H₄³⁺ as an irregular cluster: a lower bound from the local energy, built term by term

An electron moves around these fixed nuclei, with positions (x, y, z) in bohr:
  1: charge 1 at (−0.2, −0.7, 0.6)
  2: charge 1 at (−1.3, −0.1, −0.5)
  3: charge 1 at (0.1, 1, 0.3)
  4: charge 1 at (1.3, −0.3, −0.4)
E is the ground-state energy. In atomic units, without the constant repulsion between the nuclei, H = −∇²/2 + V, where V is the sum over the nuclei of −(charge)/(distance from the nucleus). Write Δ for ∇².
A variational calculation with many Gaussians gives E ≈ −2.4085 (computed). The task is to prove a lower bound without a basis set.

Terms that are alike share a coefficient, and are written as sums:
  Σ is over all the nuclei
  Σ_A is over nucleus 1
  Σ_B is over nucleus 2
  Σ_C is over nucleus 3
  Σ_D is over nucleus 4
  Σ_K is over the pair (1, 2), 1.7 apart
  Σ_L is over the pair (1, 3), 1.8 apart
  Σ_M is over the pair (1, 4), 1.8 apart
  Σ_N is over the pair (3, 4), 1.9 apart
  Σ_O is over the pair (2, 3), 2.0 apart
  Σ_U is over the triple (1, 3, 4)
Inside a sum, a, b and d are the electron's distances from the first, second and third nucleus. So |∇a| = 1 and Δa = 2/a, and c = ∇a·∇b is the cosine of the angle between the directions to the two nuclei. Also r² = x² + y² + z².

The local energy of φ = exp(−S) is
  W = Hφ/φ = V + ΔS/2 − |∇S|²/2.
For any state ψ, integration by parts gives ⟨ψ|H − W|ψ⟩ = ∫|∇ψ − ψ∇φ/φ|²/2 ≥ 0, so E ≥ inf W (Barta's inequality). Here S must be finite inside the region. It may have cusps, but no kink across a surface, which would add a delta function to W. W is concave in the coefficients of S, so optimizing them is a convex problem with one constraint for each configuration, and only a few constraints are active. Adding a multiple of f to S changes W at the rate Δf/2 − ∇S·∇f. It can raise the best bound by at most its coefficient times the sum of these rates, weighted by the active constraints' Lagrange multipliers. Limits are for ε → 0⁺. Where W diverges, the constraint is that its leading coefficient is not negative, and the rates are those of that coefficient. The rates use the printed coefficients. Multipliers and optimized values are only computed. The multipliers add up to 1, apart from those where W diverges, and negligible ones are left out. “Proved” means that W ≥ the bound was verified for all configurations by interval arithmetic on boxes, with 1/r as a coordinate far away, and with each pole bounded through its coefficient. Proved bounds are rounded down, and the gaps and their percentages come from the bounds and E as printed.

Start with S = α Σ_A(a) + β Σ_B(a) + γ Σ_C(a) + δ Σ_D(a), a product of orbitals on all the nuclei. W's poles at the nuclei must not be negative, so α ≥ 1, β ≥ 1, γ ≥ 1 and δ ≥ 1. But far away all the ∇a are parallel, so |∇S|² tends to at least 16, and the best bound is only −8. S needs each cusp only near its own nucleus.

Each new term comes from a scan of simple ones, with additive constants sized from the variational calculation. Every candidate in turn is added, with all the coefficients roughly optimized, and one is picked by how close its bound comes to the computed E, with a penalty for a long formula. The other candidates shown are sampled afterwards, favouring those that gain, but leaving out any that beat it or nearly tie. Pairs of the candidates shown are tried too, though some may be skipped. A pair is kept only if it looks clearly better than those tried that include the term picked and have no tiny coefficient. The search also tries dropping a term that it added earlier, or changing any additive constant in it. These tries are reported only when they are adopted.

Round 1. About 340 candidates are tried for a term ηf, including these:
  f = 1/(3 + r²), Δf = 8r²/(3 + r²)³ − 6/(3 + r²)².
  f = Σ_U(1/(a + b + d)).
  f = Σ_A(a²/(3 + a)), Δf = Σ_A(6/(3 + a) − 6a/(3 + a)² + 2a²/(3 + a)³).
  f = ln(Σ(exp(−1.2a))), for which, with m for the sum, ∇m = Σ((−1.2 exp(−1.2a))∇a), Δm = Σ((1.44 − 2.4/a) exp(−1.2a)) and Δf = Δm/m − |∇m|²/m².
  f = 1/(1 + r²), Δf = 8r²/(1 + r²)³ − 6/(1 + r²)².
With all the coefficients optimized again:
  f | best η | bound
  1/(3 + r²) | no gain (meaning under about 1% of what is left to gain)
  Σ_U(1/(a + b + d)) | −4.5 | −6.68
  Σ_A(a²/(3 + a)) | −0.89 | −5.73
  ln(Σ(exp(−1.2a))) | −0.93 | −2.49
  1/(1 + r²) | no gain
Keep ln(Σ(exp(−1.2a))), so that S = α Σ_A(a) + β Σ_B(a) + γ Σ_C(a) + δ Σ_D(a) + η ln(Σ(exp(−1.2a))).
With η = −0.94, δ = 0.148, γ = 0.19, β = 0.164 and α = 0.24, E ≥ −2.497 is proved, which leaves a gap of 0.089 to the computed E.
At the optimum, the active constraints are:
  (1) (0, 0.08, −0.41), 1.2 from nucleus 3: multiplier 0.51
  (2) (−0.34, −1.12, 0.82), 0.49 from nucleus 1: multiplier 0.31
  (3) (0.2, 1.4, 0.3), 0.41 from nucleus 3: multiplier 0.15
  (4) (0.6, 0, 0.8), 1.1 from nucleus 1: multiplier 0.02
  (5) (−0.8, 0.2, 0.8), 1.1 from nucleus 1: multiplier 0.01

Round 2. About 310 candidates are tried for a term ζf, including these:
  f = Σ_L(1/(1 + ab)), Δf = Σ_L(−2a/(b(1 + ab)²) − 2b/(a(1 + ab)²) − 2c/(1 + ab)² + 2a²/(1 + ab)³ + 2b²/(1 + ab)³ + 4abc/(1 + ab)³).
  f = Σ_L(ln(3 + ab)), Δf = Σ_L(2a/(b(3 + ab)) + 2b/(a(3 + ab)) + 2c/(3 + ab) − a²/(3 + ab)² − b²/(3 + ab)² − 2abc/(3 + ab)²).
  f = Σ_K((a − b)²), Δf = Σ_K(12 − 4a/b − 4b/a − 4c).
  f = Σ_O(a/(a + b)), Δf = Σ_O(2/(a(a + b)) − 2(2 + c)/(a + b)² − 2a/(b(a + b)²) + 4a(1 + c)/(a + b)³).
  f = √(3 + r²), Δf = 3/√(3 + r²) − r²/((3 + r²)√(3 + r²)).
With all the coefficients optimized again:
  f | rates at (1), (2), (3), (4), (5) | weighted sum | best ζ | bound
  Σ_L(1/(1 + ab)) | 0.055, 0.53, 0.42, 0.11, 0.16 | 0.26 | 0.030 | −2.488
  Σ_L(ln(3 + ab)) | 0.11, 0.060, 0.29, 0.022, −0.035 | 0.12 | 0.047 | −2.489
  Σ_K((a − b)²) | 1.7, −2.0, 0.63, −1.5, 1.8 | 0.33 | no gain
  Σ_O(a/(a + b)) | 0.036, 0.042, −0.10, −0.071, −0.00017 | 0.015 | no gain
  √(3 + r²) | 0.66, −0.50, −0.52, 0.14, −0.0052 | 0.11 | 0.26 | −2.479
Keep √(3 + r²), so that S = α Σ_A(a) + β Σ_B(a) + γ Σ_C(a) + δ Σ_D(a) + η ln(Σ(exp(−1.2a))) + ζ√(3 + r²).
With ζ = 0.3, η = −0.99, δ = 0.06, γ = 0.117, β = 0.08 and α = 0.18, E ≥ −2.481 is proved, which leaves a gap of 0.073.

Round 3. About 300 candidates are tried for a term κf, including these:
  f = Σ_M(a/(3 + b)), Δf = Σ_M(2/(a(3 + b)) − 2a/(b(3 + b)²) − 2c/(3 + b)² + 2a/(3 + b)³).
  f = ln(Σ(1/(2 + a)²)), for which, with m for the sum, ∇m = Σ((−2/(2 + a)³)∇a), Δm = Σ(6/(2 + a)⁴ − 4/(a(2 + a)³)) and Δf = Δm/m − |∇m|²/m².
  f = ln(Σ_A(exp(−2a)) + Σ_B(exp(−2a)) + 0.7 Σ_C(exp(−2a)) + Σ_D(exp(−2a))).
  f = ln(Σ(1/(0.5 + a)²)), for which, with m for the sum, ∇m = Σ((−2/(0.5 + a)³)∇a), Δm = Σ(6/(0.5 + a)⁴ − 4/(a(0.5 + a)³)) and Δf = Δm/m − |∇m|²/m².
  f = x/(3 + r²)², Δf = 24r²x/(3 + r²)⁴ − 20x/(3 + r²)³.
  f = 1/Σ(a), for which, with m for the sum, ∇m = Σ((1)∇a), Δm = Σ(2/a) and Δf = 2|∇m|²/m³ − Δm/m².
With all the coefficients optimized again:
  f | best κ | bound
  Σ_M(a/(3 + b)) | −0.24 | −2.475
  ln(Σ(1/(2 + a)²)) | no gain
  ln(Σ_A(exp(−2a)) + Σ_B(exp(−2a)) + 0.7 Σ_C(exp(−2a)) + Σ_D(exp(−2a))) | 0.13 | −2.456
  ln(Σ(1/(0.5 + a)²)) | no gain
  x/(3 + r²)² | no gain
  1/Σ(a) | 0.44 | −2.470
Keep ln(Σ_A(exp(−2a)) + Σ_B(exp(−2a)) + 0.7 Σ_C(exp(−2a)) + Σ_D(exp(−2a))), so that S = α Σ_A(a) + β Σ_B(a) + γ Σ_C(a) + δ Σ_D(a) + η ln(Σ(exp(−1.2a))) + ζ√(3 + r²) + κ ln(Σ_A(exp(−2a)) + Σ_B(exp(−2a)) + 0.7 Σ_C(exp(−2a)) + Σ_D(exp(−2a))).
With κ = 0.13, ζ = 0.7, η = −1.39, δ = −0.08, γ = −0.027, β = −0.06 and α = 0.07, E ≥ −2.459 is proved, which leaves a gap of 0.051.
At the optimum, the active constraints are:
  (1) (1.06, 0.44, −0.05), 0.85 from nucleus 4: multiplier 0.31
  (2) (−0.3, −1.2, 0), 0.79 from nucleus 1: multiplier 0.32
  (3) (−0.8, −0.3, 0.7), 0.73 from nucleus 1: multiplier 0.24
  (4) (−0.8, −0.9, 0.5), 0.64 from nucleus 1: multiplier 0.07
  (5) (−1, 0.5, 0), 0.84 from nucleus 2: multiplier 0.04
  (6) (0.13, 1.08, 0.29), 0.086 from nucleus 3: multiplier 0.02

Round 4. About 300 candidates are tried for a term νf, including these:
  f = 1/Σ(a).
  f = Σ_O(ln(3 + (a − b)²)), Δf = Σ_O(4(a − b)/(a(3 + (a − b)²)) − 4(a − b)/(b(3 + (a − b)²)) + 4(1 − c)/(3 + (a − b)²) + 8(a − b)²(c − 1)/(3 + (a − b)²)²).
  f = ln(3 + r²), Δf = 6/(3 + r²) − 4r²/(3 + r²)².
  f = Σ_D(ln(1 + a²)), Δf = Σ_D(6/(1 + a²) − 4a²/(1 + a²)²).
  f = ln(0.3 + r²), Δf = 6/(0.3 + r²) − 4r²/(0.3 + r²)².
With all the coefficients optimized again:
  f | rates at (1), (2), (3), (4), (5), (6) | weighted sum | best ν | bound
  1/Σ(a) | 0.014, 0.052, 0.024, 0.051, 0.0068, −0.18 | 0.027 | 0.25 | −2.450
  Σ_O(ln(3 + (a − b)²)) | −0.49, −0.16, 0.42, −0.27, 0.88, −6.2 | −0.21 | −0.0041 | −2.456
  ln(3 + r²) | 0.031, −0.18, 0.0040, −0.25, 0.081, −0.25 | −0.066 | −0.12 | −2.449
  Σ_D(ln(1 + a²)) | 0.986, −0.222, −0.619, −0.690, −0.433, −0.389 | 0.013 | no gain
  ln(0.3 + r²) | −0.55, −0.99, −0.66, −1.1, −0.44, −1.3 | −0.77 | −0.0040 | −2.454
Keep ln(3 + r²), so that S = α Σ_A(a) + β Σ_B(a) + γ Σ_C(a) + δ Σ_D(a) + η ln(Σ(exp(−1.2a))) + ζ√(3 + r²) + κ ln(Σ_A(exp(−2a)) + Σ_B(exp(−2a)) + 0.7 Σ_C(exp(−2a)) + Σ_D(exp(−2a))) + ν ln(3 + r²).
With ν = −0.12, κ = 0.13, ζ = 0.8, η = −1.39, δ = −0.076, γ = −0.026, β = −0.05 and α = 0.07, E ≥ −2.451 is proved, which leaves a gap of 0.043.

Round 5. About 300 candidates are tried for a term τf, including these:
  f = Σ_K((a − b)²).
  f = x²/(3 + r²), Δf = 2/(3 + r²) − 14x²/(3 + r²)² + 8r²x²/(3 + r²)³.
  f = ln(2 Σ_A(exp(−1.2a)) + Σ_B(exp(−1.2a)) + Σ_C(exp(−1.2a)) + Σ_D(exp(−1.2a))).
  f = Σ_M(a/(3 + b)).
  f = Σ_M(a/(1 + b)), Δf = Σ_M(2/(a(1 + b)) − 2a/(b(1 + b)²) − 2c/(1 + b)² + 2a/(1 + b)³).
  f = Σ_N(a/(3 + b)), Δf = Σ_N(2/(a(3 + b)) − 2a/(b(3 + b)²) − 2c/(3 + b)² + 2a/(3 + b)³).
With all the coefficients optimized again:
  f | best τ | bound
  Σ_K((a − b)²) | 0.0028 | −2.445
  x²/(3 + r²) | no gain
  ln(2 Σ_A(exp(−1.2a)) + Σ_B(exp(−1.2a)) + Σ_C(exp(−1.2a)) + Σ_D(exp(−1.2a))) | −0.26 | −2.442
  Σ_M(a/(3 + b)) | no gain
  Σ_M(a/(1 + b)) | no gain
  Σ_N(a/(3 + b)) | 0.035 | −2.448
Keep ln(2 Σ_A(exp(−1.2a)) + Σ_B(exp(−1.2a)) + Σ_C(exp(−1.2a)) + Σ_D(exp(−1.2a))), so that S = α Σ_A(a) + β Σ_B(a) + γ Σ_C(a) + δ Σ_D(a) + η ln(Σ(exp(−1.2a))) + ζ√(3 + r²) + κ ln(Σ_A(exp(−2a)) + Σ_B(exp(−2a)) + 0.7 Σ_C(exp(−2a)) + Σ_D(exp(−2a))) + ν ln(3 + r²) + τ ln(2 Σ_A(exp(−1.2a)) + Σ_B(exp(−1.2a)) + Σ_C(exp(−1.2a)) + Σ_D(exp(−1.2a))).
With τ = −0.26, ν = −0.2, κ = 0.15, ζ = 0.74, η = −1.14, δ = −0.025, γ = 0.023, β = 0.0004 and α = 0.046, E ≥ −2.444 is proved, which leaves a gap of 0.036.
At the optimum, the active constraints with the largest multipliers are:
  (1) (−0.77, −1.26, 0.67), 0.80 from nucleus 1: multiplier 0.365
  (2) (0.85, 0.09, 0.12), 0.79 from nucleus 4: multiplier 0.3
  (3) (−1.03, 0.22, 0.14), 0.76 from nucleus 2: multiplier 0.12
  (4) (−0.1, −0.2, 0), 0.79 from nucleus 1: multiplier 0.12

Round 6. About 290 candidates are tried for a term ξf, including these:
  f = xyz/(3 + r²)³, Δf = 48r²xyz/(3 + r²)⁵ − 54xyz/(3 + r²)⁴.
  f = Σ_K(ab/(a + b)), Δf = Σ_K(2a/(b(a + b)) + 2b/(a(a + b)) + 2c/(a + b) − 2a(2 + c)/(a + b)² − 2b(2 + c)/(a + b)² + 4ab(1 + c)/(a + b)³).
  f = x²/(0.3 + r²)², Δf = 2/(0.3 + r²)² − 28x²/(0.3 + r²)³ + 24r²x²/(0.3 + r²)⁴.
  f = Σ_A(a²/(3 + a)).
  f = x²/(3 + r²)², Δf = 2/(3 + r²)² − 28x²/(3 + r²)³ + 24r²x²/(3 + r²)⁴.
  f = ln(Σ_A(exp(−1.2a)) + Σ_B(exp(−1.2a)) + 2 Σ_C(exp(−1.2a)) + Σ_D(exp(−1.2a))).
With all the coefficients optimized again:
  f | best ξ | bound
  xyz/(3 + r²)³ | −0.52 | −2.441
  Σ_K(ab/(a + b)) | −0.027 | −2.440
  x²/(0.3 + r²)² | no gain
  Σ_A(a²/(3 + a)) | 0.059 | −2.438
  x²/(3 + r²)² | −0.19 | −2.437
  ln(Σ_A(exp(−1.2a)) + Σ_B(exp(−1.2a)) + 2 Σ_C(exp(−1.2a)) + Σ_D(exp(−1.2a))) | 0.080 | −2.441
Keep x²/(3 + r²)², so that S = α Σ_A(a) + β Σ_B(a) + γ Σ_C(a) + δ Σ_D(a) + η ln(Σ(exp(−1.2a))) + ζ√(3 + r²) + κ ln(Σ_A(exp(−2a)) + Σ_B(exp(−2a)) + 0.7 Σ_C(exp(−2a)) + Σ_D(exp(−2a))) + ν ln(3 + r²) + τ ln(2 Σ_A(exp(−1.2a)) + Σ_B(exp(−1.2a)) + Σ_C(exp(−1.2a)) + Σ_D(exp(−1.2a))) + ξx²/(3 + r²)².
With ξ = −0.2, τ = −0.38, ν = −0.08, κ = 0.14, ζ = 0.8, η = −1.056, δ = −0.07, γ = −0.022, β = −0.04 and α = −0.02, E ≥ −2.438 is proved, which leaves a gap of 0.030.

In all, S = −0.02 Σ_A(a) − 0.04 Σ_B(a) − 0.022 Σ_C(a) − 0.07 Σ_D(a) − 1.056 ln(Σ(exp(−1.2a))) + 0.8√(3 + r²) + 0.14 ln(Σ_A(exp(−2a)) + Σ_B(exp(−2a)) + 0.7 Σ_C(exp(−2a)) + Σ_D(exp(−2a))) − 0.08 ln(3 + r²) − 0.38 ln(2 Σ_A(exp(−1.2a)) + Σ_B(exp(−1.2a)) + Σ_C(exp(−1.2a)) + Σ_D(exp(−1.2a))) − 0.2x²/(3 + r²)²
gives E ≥ −2.438. The gap is 1.2% of the binding energy, −E.